Ground-state bootstrap of a Kerr oscillator with one- and four-photon driving

A bosonic mode a has, with no cut-off on the number of quanta,
  H = a†²a² − 4a†a − 0.5(a† + a) − 0.1(a†⁴ + a⁴).
Bound its lowest eigenvalue E₀ on both sides.

Bounds, including derived ones, are rounded outwards (lower ones down, upper ones up). Widths, growth factors and percentages come from the printed numbers, and keep two significant digits.

Means are taken in a ground state, averaged over complex conjugation, so they are real. The equation of motion is
  [a, H] = −0.4a†³ + 2a†a² − 4a − 0.5
For y(m, n) = ⟨a†ᵐaⁿ⟩, stationarity is the recursion
  0.4n y(m + 3, n − 1) + 2(m − n) y(m + 1, n + 1) − 0.4m y(m − 1, n + 3) + 0.6n(n − 1) y(m + 2, n − 2) + (m − n)(m + n − 5) y(m, n) − 0.6m(m − 1) y(m − 2, n + 2) + 0.5n y(m, n − 1) − 0.5m y(m − 1, n) + 0.4n(n − 2)(n − 1) y(m + 1, n − 3) − 0.4m(m − 2)(m − 1) y(m − 3, n + 1) + 0.1n(n − 3)(n − 2)(n − 1) y(m, n − 4) − 0.1m(m − 3)(m − 2)(m − 1) y(m − 4, n) = 0
Some of its first cases, as ⟨[O, H]⟩ = 0, are
  O = a: −0.4⟨a³⟩ + 2⟨a†a²⟩ − 4⟨a⟩ − 0.5 = 0
  O = a²: 3.2⟨a†a³⟩ − 7.2⟨a²⟩ − ⟨a⟩ = 0
  O = a†a²: 0.4⟨a⁵⟩ − 0.8⟨a†a⁴⟩ + 2⟨a†²a³⟩ − 1.2⟨a³⟩ − 2⟨a†a²⟩ + 0.5⟨a²⟩ − ⟨a†a⟩ = 0
  O = a³: 6⟨a†a⁴⟩ − 1.2⟨a†²a³⟩ − 6⟨a³⟩ − 3.6⟨a†a²⟩ − 1.5⟨a²⟩ − 2.4⟨a⟩ = 0
No operator lowers the ground energy, so ⟨O†[H, O]⟩ ≥ 0:
  O = a: 0.4⟨a⁴⟩ − 2⟨a†²a²⟩ + 4⟨a†a⟩ + 0.5⟨a⟩ ≥ 0
  O = a†: −0.4⟨a⁴⟩ + 2⟨a†²a²⟩ − 0.5⟨a⟩ − 4 ≥ 0
  O = a†a: 1.6⟨a⁴⟩ + 0.5⟨a⟩ ≥ 0
  O = a²: 0.8⟨a†a⁵⟩ − 4⟨a†³a³⟩ + 1.2⟨a⁴⟩ + 6⟨a†²a²⟩ + ⟨a†a²⟩ ≥ 0
  O = a†²: −0.8⟨a†a⁵⟩ + 4⟨a†³a³⟩ − 2.8⟨a⁴⟩ + 18⟨a†²a²⟩ − ⟨a†a²⟩ − 2⟨a⟩ − 12 ≥ 0

For a short certificate, H equals −9.1 + v†Gv, where the positive pivots of G's Gaussian elimination show that it is a sum of squares:
  v = (a², a†a, a†², a, a†, 1), G = [0.2188, 0.0542, −0.1, −0.126, −0.0493, −0.044; 0.0542, 0.733, −0.0542, 0.1409, −0.0367, −2.54; −0.1, −0.0542, 0.0482, 0.0493, 0.0218, 0.126; −0.126, 0.1409, 0.0493, 0.1344, 0.0264, −0.592; −0.0493, −0.0367, 0.0218, 0.0264, 0.0198, 0.0851; −0.044, −2.54, 0.126, −0.592, 0.0851, 8.9838], pivots ≈ 0.22, 0.72, 0.0013, 0.019, 0.0053, 0.068
So E₀ ≥ −9.1. With squares only, the optimum has ⟨(a†a − 3)(a†a − 4)⟩ = −0.048, which no whole number of quanta allows. Imposing (a†a − 1)(a†a − 2) ≥ 0, (a†a − 2)(a†a − 3) ≥ 0 and (a†a − 3)(a†a − 4) ≥ 0, chosen near the mean number of quanta that diagonalization gives, closes 0.27% of its distance from the best upper bound found below.

By themselves, squares O†O with O above degree 2 add nothing, since their leading terms can't cancel. They count in the rows that impose both ⟨O†O⟩ ≥ 0 and ⟨O†[H, O]⟩ ≥ 0, which do not use the products. The table has the least and greatest ⟨H⟩ that the constraints allow, for all O up to a degree, from exactly checked semidefinite duals. The width between them is relative to 0.959, the best upper bound's gain over the best coherent state, whose energy is about −6.611.

constraints | free moments | lower | upper | width | seconds
squares only | 8 | −8.9455 | none | — | 0.01
squares and such products | 8 | −8.9418 | none | — | 0.03
both, degree 2 | 9 | −8.9455 | −1.830 | 7.4 | 0.03
both, degree 3 | 12 | −7.847 | −3.080 | 5.0 | 0.06
both, degree 4 | 15 | −7.5752 | −4.457 | 3.3 | 0.1
both, degree 5 | 18 | −7.5704319 | −7.543 | 0.029 | 0.2
both, degree 6 | 21 | −7.570429627 | −7.5704260 | 3.8×10⁻⁶ | 0.3
both, degree 7 | 24 | −7.570429627 | −7.570429626 | 1.0×10⁻⁹ | 0.8

A trial state with 70 oscillator states gives E₀ ≤ −7.570429626. With constraints left out at degree 6, and a looser tolerance that alone can cost up to 10⁻⁸, each bound's distance from the opposite end of the best interval, [−7.570429627, −7.570429626], grows by the factor in brackets:

restriction | lower | upper
O above degree 2 only annihilates | −7.929 (×3.6×10⁸) | −2.017 (×1.5×10⁶)
O above degree 2 has at most one creation operator | −7.700 (×1.3×10⁸) | −2.699 (×1.3×10⁶)
⟨O†[H, O]⟩ ≥ 0 only to degree 5, stationarity kept | −7.570429629 (×3.0) | −7.570377 (×15)
⟨O†O⟩ only to degree 5 | −7.570429641 (×15) | −7.57000 (×120)

With ⟨H⟩ at most the trial state's energy, the constraints bound other means, beside uncertified values.

mean of | certified at degree 6 | an optimum with squares only
a†a | [2.79828, 2.79829] | 3.31
a†²a² | [5.94595, 5.94596] | 7.80
a† + a | [2.79976, 2.79977] | 1.94
a†² + a² | [2.91219, 2.91220] | 0.55

The best coherent state, rounded to a = 1.6, gives E₀ ≤ −6.597. On the Fock states |1⟩, |2⟩, |3⟩, |4⟩, |7⟩,
  H = [−4, −0.5√2, 0, 0, 0; −0.5√2, −6, −0.5√3, 0, 0; 0, −0.5√3, −6, −1, −0.2√210; 0, 0, −1, −4, 0; 0, 0, −0.2√210, 0, 14],
and the vector (0.16, 0.73, 1, 0.3, 0.14) gives E₀ ≤ −7.32. The ratio ⟨a†²a²⟩/⟨a†a⟩² is in [0.7593, 0.7594], so the number distribution is narrower than Poisson's.